How much frustration a ferromagnet on the centred pyrochlore lattice survives, J = (J₁, −1)

Spins 1/2 sit on the infinite centred pyrochlore lattice (an extra site inside every tetrahedron). Its 3D cell has six sites (A1 to A4, B1, B2), and A2(0,1,0) is A2 shifted by (0,1,0) cells. Each cell's 20 bonds form two symmetry classes:
class 1, J₁ > 0: A1–A2, A1–A2(0,1,0), A1–A3, A1–A3(1,0,0), A1–A4, A1–A4(0,0,−1), A2–A3, A2–A3(1,−1,0), A2–A4, A2–A4(0,−1,−1), A3–A4, A3–A4(−1,0,−1) (making a connected net)
class 2, J₂ = −1: A1–B1, A1–B2, A2–B1(0,−1,0), A2–B2, A3–B1(−1,0,0), A3–B2, A4–B1(0,0,1), A4–B2 (spokes, making a connected net)
H = Σ J Sᵢ·Sⱼ counts each bond once, with ħ = 1. Bound J₁*, the largest J₁ at which the fully polarized state is a ground state.

Bounds are rounded outwards (lower ones down, upper ones up), and a tiny safety margin can shift even round values. Gaps come from the printed bounds.

Let p₁, p₂ average the singlet projector Π = 1/4 − S·S by class. A cell's energy exceeds the polarized state's by −12J₁p₁ + 8p₂. Three spins obey aΠ₁₂ + bΠ₂₃ ≥ Π₁₃/(1/a + 1/b) for a, b > 0, like conductances in series. The path A1–B2–A2 spans a class-1 bond. Sharing each ferromagnetic coupling among that path's symmetry copies gives 1/3 to each of its two class-2 bonds. So J₁* ≥ 1/(2 × 3) = 1/6.

To test magnons of long wavelength, tilt the spins by small angles proportional to u = 0, 0, 0, 0, 1, 0 on A1, A2, A3, A4, B1, B2, growing by 4, 0 and 0 per cell along the axes. A bond's Π is then proportional to (Δu)², and by class Σ(Δu)² is 3 × 4² = 48 and 3 × 1² + 3² = 12. So J₁* ≤ 12/48 = 1/4 = 0.25.

A search for compact bound states of two, three or four magnons found none that beats one magnon.

Spread the coefficients of −12J₁p₁ + 8p₂ over a cluster to make an operator W, perhaps with added terms whose weights cancel over equivalent places. If W ≥ 0, then summing its symmetry copies shows that no state lies below the polarized one, so J₁* ≥ J₁. Here is one of 7 clusters tried with tuned weights, the best trade-off of bound and simplicity in its size range:
I, B1 with its four neighbours: B1, A1, A2(0,1,0), A3(1,0,0), A4(0,0,−1)
The table has the best J₁ at which a search by Newton's method certified each, to 0.001, with the number of free weights in brackets.
cluster | sites | equal weights | tuned weights | added pair terms | added four-site terms | gap relative to 0.250 | seconds
I | 5 | 0.249 | none free | none free | none free | 0.40% | <0.1

At J₁ = 0.24, number the sites of I from 1 to 5 and share out these weights evenly:
Π, class 1, total −2.88: −2.88 over 2–3, 2–4, 2–5, 3–4, 3–5, 4–5
Π, class 2, total 8: 8 over 1–2, 1–3, 1–4, 1–5
Interval Cholesky factorization proves W ≥ 0.039 outside the polarized multiplet, where it vanishes, so J₁* ≥ 0.24. The table's 0.249 comes from a separate certificate at that J₁, with equal weights.

The best lower bound is the table's entry for I with equal weights, whose certificate isn't printed. So 0.249 ≤ J₁* ≤ 0.250. The two sides are only 0.001 apart.